A moment hierarchy for spins 5/2 on a ring of 10

All 10 sites have spin s = 5/2. H = Σ J Sᵢ·Sⱼ over 10 bonds:
J = 1 on 1–2, 1–10, 2–3, 3–4, 4–5, 5–6, 6–7, 7–8, 8–9, 9–10
It has 6.0×10⁷ states and 20 site symmetries. Enclose its ground-state energy E₀.

Bounds are rounded outwards (lower ones down, upper ones up). Gaps and percentages come from the printed bounds.

Luttinger–Tisza. The matrix J has det(x − J) = (x + 2)(x − 2)(x² + x − 1)²(x² − x − 1)². Its lowest eigenvalue is −2, so J + μ ⪰ 0 for μ = 2. Then H + ½Σ μSᵢ² is a sum of squares, and E₀ ≥ −½Σ μ s(s+1) = −½(10×2×8.75) ≥ −87.500. With s² instead, unentangled states have ⟨H⟩ ≥ −62.500.

Or split H into solvable pieces and their symmetry images, and add up the minima. S(A) sums the spins on the sites A:
  0.5 S₁·S(2,10) ≥ −0.5×(5/2)×(5 + 1) = −7.5 [10 images]
Pairs in several pieces get their full J: 2×0.5 = 1 on 1–2 (and pairs equivalent by symmetry). So E₀ ≥ −10×7.5 = −75. Luttinger–Tisza's optimum would make 0.5 S₁·S(2,10) ≈ −8.8, below its minimum.

From above, couple spins of sizes a and b to c (a ⊗ b → c), step by step. In a coupled state Sᵢ acts as gᵢS(A) (projection theorem), with g = 1 at first. Joining A to B adds the energy K times the product S(A)·S(B), where K = Σ J gᵢgⱼ over the bonds between them:
  Align S(1,3) to 5: g = 1/2.
  Align S(4,6) to 5: g = 1/2.
  S(4,6) with S₅, 5 ⊗ 5/2 → 5/2: product (8.75 − 30 − 8.75)/2 = −15, K = 2×1×(1/2) = 1, energy −15; g scales by (30 − 15)/8.75 = 12/7 and −5/7.
  S(1,3) with S₂, 5 ⊗ 5/2 → 5/2: product (8.75 − 30 − 8.75)/2 = −15, K = 2×1×(1/2) = 1, energy −15; g scales by (30 − 15)/8.75 = 12/7 and −5/7.
  S(4,5,6) with S₈, 5/2 ⊗ 5/2 → 5: product (30 − 8.75 − 8.75)/2 = 6.25, K = 0, energy 0; g scales by 1/2 and 1/2.
  S(1,2,3) with S₉, 5/2 ⊗ 5/2 → 5: product (30 − 8.75 − 8.75)/2 = 6.25, K = 0, energy 0; g scales by 1/2 and 1/2.
  S(1,2,3,9) with S₁₀, 5 ⊗ 5/2 → 5/2: product (8.75 − 30 − 8.75)/2 = −15, K = 1×(3/7) + 1×(1/2) = 13/14, energy −195/14; g scales by (30 − 15)/8.75 = 12/7 and −5/7.
  S(4,5,6,8) with S₇, 5 ⊗ 5/2 → 5/2: product (8.75 − 30 − 8.75)/2 = −15, K = 1×(3/7) + 1×(1/2) = 13/14, energy −195/14; g scales by (30 − 15)/8.75 = 12/7 and −5/7.
  S(1,2,3,9,10) with S(4…8), 5/2 ⊗ 5/2 → 0: product (0 − 8.75 − 8.75)/2 = −8.75, K = 1×(36/49)×(36/49) + 1×(6/7)×(6/7) = 3060/2401, energy −3825/343.
So E₀ ≤ −2×15 − 2×195/14 − 3825/343 < −69.008, with S = 0.

Matrix-product states of spin 0 keeping 10, 30 and 100 multiplets (1 s) certify E₀ ≤ −72.297, −72.373 and −72.373. From below, minimize ⟨H⟩ over moments that obey ⟨O†O⟩ ≥ 0 for O in a growing span of operators, and two commutator conditions that any ground state meets. Quadratics are Sᵢ·Sⱼ, Sᵢ×Sⱼ and the symmetric traceless tensors SᵢᵃSⱼᵇ (also with i = j). Gaps are relative to the best trial energy, −72.373:
  the identity and the 10 spins, which is Luttinger–Tisza with the best μ (5 moments, <0.1 s): E₀ ≥ −87.500, gap 21%
  + quadratics on the 10 bonds (27 moments, <0.1 s): E₀ ≥ −72.986, gap 0.85%
  + quadratics on 20 pairs within distance 2 (51 moments, <0.1 s): E₀ ≥ −72.866, gap 0.68%
  + quadratics on all 45 pairs (76 moments, 0.1 s): E₀ ≥ −72.607, gap 0.32%
  + ⟨[H, Sᵢ·Sⱼ×Sₖ]⟩ = 0 (76 moments, <0.1 s): E₀ ≥ −72.595, gap 0.31%
  + ⟨[O†, [H, O]]⟩ ≥ 0 (76 moments, 0.3 s): E₀ ≥ −72.519, gap 0.20%
  + Sᵢ(Sⱼ·Sₖ) and Sᵢ·Sⱼ×Sₖ on connected sites (149 moments, 0.3 s): E₀ ≥ −72.403, gap 0.041%
So −7.2403 ≤ E₀/10 ≤ −7.2373. Entanglement gains at least −62.5 + 72.373 = 9.873, and the enclosure's width, 0.03, is 0.30% of that.

The quadratics gain 14.893 in reaching −72.607. That bound falls to −73.414 (5% of the gain lost) without Sᵢ·Sⱼ, falls to −82.600 (67% of the gain lost) without Sᵢ×Sⱼ and falls to −72.611 (under 1% of the gain lost) without the tensors.

Uncertified mean ⟨Sᵢ·Sⱼ⟩ in the last relaxation (trial state in brackets):
  distance 1: −7.24 (−7.24) on 10 pairs like 1–2
  distance 2: 5.68 (5.69) on 10 pairs like 1–3
  distance 3: −5.32 (−5.35) on 10 pairs like 1–4
  distance 4: 5.00 (5.02) on 10 pairs like 1–5
  distance 5: −4.98 (−5.02) on 5 pairs like 1–6
The pieces' gap of 3.6% arises as the trial state's unrounded correlations give 0.5 S₁·S(2,10) ≈ −7.24 against −7.5.

With ⟨H⟩ at most the trial energy, quadratics and commutators certify that in any ground state ⟨Sᵢ·Sⱼ⟩, averaged over the 10 pairs like 1–3, is in [5.57, 5.75], out of [−8.75, 6.25]. Likewise S(S+1) ≤ 0.8, so the total spin is 0. As no loop is frustrated, Lieb–Mattis agrees.